Levels of a Cornell potential with a softened coupling for bottom–charm mesons, bounded by its classical partition function

In the continuum in three dimensions, H = −0.4∇² + V(r), in GeV and GeV⁻¹, for a reduced mass of 1.25, with V(r) = −0.6(1 − e^(−4r))/r + 0.16r. Bound the lowest level E for ℓ = 0, 1, 2, 4, 6, 7 and 9, from integrals of the Boltzmann factor e^(−tV). Errors, in brackets, are relative to the kinetic energy.

Bounds are rounded outwards (lower ones down, upper ones up). Errors come from the printed numbers, unless stated otherwise.

Dividing out r^ℓ makes each of these levels a ground state in D = 3 + 2ℓ dimensions. There the classical partition function is Z = cJ/(0.4t)^(D/2), with J = ∫r^(D−1) e^(−tV) dr and c = 2^(1−D)/Γ(D/2). Golden–Thompson gives e^(−tE) ≤ Z for every t (Symanzik's bound). One can instead bound the kinetic energy by the density's entropy (log-Sobolev), and then use Gibbs' variational principle. That raises the bound to E ≥ (D ln(e/2) − ln Z)/t, which is exact for an oscillator. For comparison, Hardy's inequality gives E ≥ min[V + 0.1(D − 2)²/r²]. From above, ψ = e^(−tV/2) has the energy ⟨V⟩ + 0.1t²⟨V′²⟩, where V′ = 0.6/r² + 0.16 + (−0.6/r² − 2.4/r)e^(−4r). Integrals are enclosed in interval arithmetic, and errors are measured from the middle of a validated node count's interval.

For ℓ = 0, D = 3, c = 1/(2√π) and 0.0826 < E < 0.0827, with a kinetic energy near 0.338.
- Hardy's inequality gives the minimum of V + 0.1/r², at r ≈ 0.50, so E ≥ −0.558 (190%).
- Symanzik, at t = 4.3: J ≈ 34.53 and ln Z ≈ 1.463, so E ≥ −0.341 (125%).
- Log-Sobolev, at t = 4.1: J ≈ 30.839, so tE is at least about 0.9206 − 1.4212, and E ≥ −0.123 (61%). Numerically, Gibbs' step causes 90% of the unrounded error.
- The trial state, at t = 2.7: ⟨V⟩ ≈ 0.7077 and ⟨V′²⟩ ≈ 0.355928, so E ≤ 0.968 (262%).

The log-Sobolev bound in the other sectors:
ℓ | c | t | J | ln Z | lower
1 | 1/(12√π) | 6.3 | 93.547 | −0.8295 | 0.375 (32%)
2 | 1/(120√π) | 8.5 | 364.39 | −3.7448 | 0.693 (13%)
4 | 1/(30240√π) | 12 | 12864 | −10.0545 | 1.119 (3.2%)
6 | 1/(17297280√π) | 13.6 | 2871680 | −15.07136 | 1.4466 (1.7%)
7 | 1/(518918400√π) | 14.3 | 5.85652×10⁷ | −17.57771 | 1.5940 (1.4%)
9 | 1/(670442572800√π) | 15.5 | 4.17023×10¹⁰ | −22.50751 | 1.8678 (1.0%)

The other two lower bounds, the trial state's upper bound, and the true level with its uncertified kinetic energy:
ℓ | Hardy | Symanzik | trial state | E between | ⟨T⟩
1 | 0.230 (75%) | 0.138 (102%) | 1.011 (156%) | 0.4828 and 0.4829 | 0.339
2 | 0.552 (51%) | 0.447 (79%) | 1.042 (80%) | 0.7419 and 0.7420 | 0.374
4 | 0.986 (32%) | 0.849 (62%) | 1.219 (18%) | 1.1339 and 1.1340 | 0.463
6 | 1.326 (24%) | 1.135 (58%) | 1.495 (7.1%) | 1.45581 and 1.45582 | 0.552
7 | 1.479 (21%) | 1.259 (58%) | 1.635 (5.5%) | 1.60206 and 1.60207 | 0.594
9 | 1.761 (17%) | 1.488 (57%) | 1.901 (3.9%) | 1.87454 and 1.87455 | 0.677

Hardy beats Symanzik for ℓ = 1, 2, 4, 6, 7 and 9, but never beats log-Sobolev here.